Boundary terms in a cluster bound for the spinless t–V model on a chain with pentagons and five sites per cell at n = 2/5

Spinless fermions move on an infinite one-dimensional lattice with sites A, B, C, D and E in each cell. Each cell's bonds, with the far end's cell offset in brackets, are of four types:
  α: A–B, B–E
  β: B–D, C–B(1)
  γ: C–D
  δ: D–C(1)
Coordination numbers are 1 for A and E, 4 for B, and 3 for C and D.

  H = Σ_bonds [−t T_ij + V n_i n_j],

with T_ij = c†_i c_j + h.c. and n_i = c†_i c_i. Here t = 1 and V = 3. There are n = 2/5 fermions per site, or 2 per cell, and e is the ground-state energy per site.

Take the cluster B0 C0 D0 A1 B1 C1 D1 E1, with sites numbered 1 to 8 in that order. Sites are named by position, so B1 is site B of cell 1. Which equalities between the means of equivalent operators raise its lower bound on e most, starting from equal weights?

Bounds are rounded outwards (lower ones down, upper ones up). Gaps and percentages come from the printed numbers.

Averaging a ground state over the lattice's symmetries keeps its energy and gives equivalent terms equal means. The equivalent sites are A ~ E and C ~ D. So if a cluster operator h has the same total coefficient, for each type of term, as one cell of H − μ Σ n_i, then 5e − 2μ = ⟨h⟩, which is at least the lowest level λ of h over all sectors of particle number. Each bound has its own best μ, and a cluster's means refer to a mixture of the lowest states of h with the right density. The cluster has the bonds α 45 58, β 13 25 57, γ 23 67, δ 36. Equal weights give
  h = −(T_36 + T_45 + T_58) − (2/3)(T_13 + T_25 + T_57) − 0.5(T_23 + T_67) + 3(n_3 n_6 + n_4 n_5 + n_5 n_8) + 2(n_1 n_3 + n_2 n_5 + n_5 n_7) + 1.5(n_2 n_3 + n_6 n_7) − μ[(n_4 + n_8) + 0.5(n_1 + n_2 + n_3 + n_5 + n_6 + n_7)],
and e ≥ −0.4788 at μ ≈ 0.68. The largest sector has 70 states. Some of the means that should agree are (uncertified)
  T_13 0.601, T_25 0.168, T_57 0.209;
  T_23 0.307, T_67 0.411;
  n_2 n_3 0.010, n_6 n_7 0.025;
  n_2 0.101, n_3 0.443, n_6 0.325, n_7 0.345.

Upper bounds come from trial states. Uncorrelated sites, filled at random, have energy 0.576. A Hartree–Fock state in a tripled cell (densities that differ by up to 0.69 on equivalent sites) gives e ≤ −0.3620. A matrix-product state of bond dimension 16 gives e ≤ −0.3756. A gap is the distance from a lower bound to −0.3756, relative to the energy 0.576 + 0.3756 = 0.9516 gained over the uncorrelated sites.

If operators F and G are equivalent in the lattice, a multiple of F − G may be added to h, and the best one forces ⟨F⟩ = ⟨G⟩. Below, operators are averaged over the permutations generated by (4 8). For the five types of operator whose means disagree most, among simple ones on up to three orbitals, imposing just the most violated relation gives
  T_13 − T_25, with mean 0.433: e ≥ −0.4633;
  n_3 − n_2, with mean 0.342: e ≥ −0.4721;
  T_12 − T_35, with mean 0.265: e ≥ −0.4718;
  n_4 n_7 − n_2 n_4, with mean 0.236: e ≥ −0.4748;
  n_4 n_7 n_8 − n_2 n_4 n_8, with mean 0.231: e ≥ −0.4748.
Each step below makes such trials and keeps the best, reoptimizing all coefficients. An arrow is a translation, and ~ another symmetry.
step | F | G | their sites | ⟨F⟩, ⟨G⟩ before | both after | lower bound | its rise as a share of the starting gap
1 | T_13 | T_25 | B0 D0 ~ C0 B1 | 0.601, 0.168 | 0.305 | −0.4633 | 15%
2 | n_6 | n_7 | C1 ~ D1 | 0.475, 0.178 | 0.361 | −0.4567 | 6.4%
3 | T_12 | T_56 | B0 C0 → B1 C1 | 0.181, 0.011 | 0.039 | −0.4540 | 2.6%
4 | T_13 | T_57 | B0 D0 → B1 D1 | 0.295, 0.211 | 0.255 | −0.4528 | 1.2%
5 | n_3 | n_2 | D0 ~ C0 | 0.426, 0.313 | 0.370 | −0.4516 | 1.2%
6 | n_4 T_67 | n_4 T_23 | A1 C1 D1 ~ A1 C0 D0 | 0.324, 0.200 | 0.297 | −0.4482 | 3.3%
7 | n_5 T_13 | n_1 T_25 | B1 B0 D0 ~ B0 C0 B1 | 0.087, 0.045 | 0.064 | −0.4467 | 1.5%
8 | n_1 n_2 | n_3 n_5 | B0 C0 ~ D0 B1 | 0.229, 0.132 | 0.126 | −0.4447 | 1.9%
9 | n_5 | n_1 | B1 → B0 | 0.292, 0.200 | 0.292 | −0.4420 | 2.6%
10 | n_6 T_57 | n_2 T_13 | C1 B1 D1 → C0 B0 D0 | 0.078, 0.049 | 0.068 | −0.4413 | 0.7%
11 | T_26 | T_37 | C0 C1 ~ D0 D1 | 0.244, 0.180 | 0.208 | −0.4409 | 0.4%
12 | n_3 n_4 n_8 | n_4 n_6 n_8 | D0 A1 E1 ~ A1 C1 E1 | 0.089, 0.069 | 0.083 | −0.4400 | 0.9%
13 | T_24 | T_47 | C0 A1 ~ A1 D1 | 0.151, 0.128 | 0.142 | −0.4398 | 0.2%
14 | n_2 n_4 n_8 | n_4 n_7 n_8 | C0 A1 E1 ~ A1 D1 E1 | 0.267, 0.254 | 0.263 | −0.4393 | 0.5%
15 | n_2 T_35 | n_3 T_12 | C0 D0 B1 ~ D0 B0 C0 | −0.012, −0.023 | −0.015 | −0.4391 | 0.2%

Steps 3, 6, 7, 8, 10, 11, 12, 13, 14 and 15 bring in operators that h did not contain. Rounded to three decimals, the final certificate, at μ = 0.547, adds to h
  0.193(T_13 − T_25) + 0.108(n_6 − n_7) + 0.084(T_12 − T_56) + 0.272(T_13 − T_57) + 0.404(n_3 − n_2) + 0.46(n_4 T_67 − n_4 T_23) + 0.022(n_5 T_13 − n_1 T_25) + 0.435(n_1 n_2 − n_3 n_5) + 0.359(n_5 − n_1) + 0.381(n_6 T_57 − n_2 T_13) + 0.171(T_26 − T_37) + 0.502(n_3 n_4 n_8 − n_4 n_6 n_8) + 0.203(T_24 − T_47) + 0.326(n_2 n_4 n_8 − n_4 n_7 n_8) + 0.278(n_2 T_35 − n_3 T_12).
With 0, 1, 2, … fermions the lowest levels are about 0.00, −2.24, −3.289, −3.289, −3.289, −3.289, −2.38, 5.13, 15.26. The proved minimum gives e ≥ [−3.2895 + 0.547 × 2]/5 = −0.4391.

Optimizing the weights of H's terms imposes 10 relations and gives −0.4495. Whole families add to that:
family | more relations | lower bound | share of that gap closed
+ n_k T_ij | 38 | −0.4425 | 9.5%
+ n_i n_j | 5 | −0.4432 | 8.5%
+ n_k n_i n_j | 12 | −0.4450 | 6.1%
+ T_ij | 5 | −0.4462 | 4.5%
+ the families on up to two orbitals together | 10 | −0.4399 | 13%
+ the families on up to three orbitals together | 60 | −0.4363 | 18%
The single families' largest mismatches at the optimized weights are n_1 T_23 0.116 against n_5 T_67 0.060; n_1 n_2 0.238 against n_5 n_6 0.130; n_4 n_6 n_8 0.076 against n_3 n_4 n_8 0.064; T_12 0.083 against T_56 0.009.
The last row took 2 s from a warm start, and the 15 chosen relations reach 93% of its gain over their starting point.

The gap 0.0607 of the best bound splits among the terms of H by the difference of their uncertified means:
term | coefficient per site | mean in the bound | in the best trial state | part of the gap
T_ij on α bonds | −0.4 | 0.4967 | 0.5134 | −0.0067
n_i n_j on α bonds | 1.2 | 0.0159 | 0.0145 | −0.0017
T_ij on β bonds | −0.4 | 0.2554 | 0.1719 | 0.0334
n_i n_j on β bonds | 1.2 | 0.0223 | 0.0398 | 0.0210
T_ij on γ bonds | −0.2 | 0.4166 | 0.4941 | −0.0155
n_i n_j on γ bonds | 0.6 | 0.0245 | 0.0208 | −0.0022
T_ij on δ bonds | −0.2 | 0.5746 | 0.4732 | 0.0203
n_i n_j on δ bonds | 0.6 | 0.0037 | 0.0239 | 0.0121

Result: −0.4363 ≤ e ≤ −0.3756, a gap of 6.4%. The lower bound comes from adding the families on up to three orbitals together, by a separate certificate that is not shown. The best mean-field energy found, −0.3620, is too high by 0.0136 to 0.0743.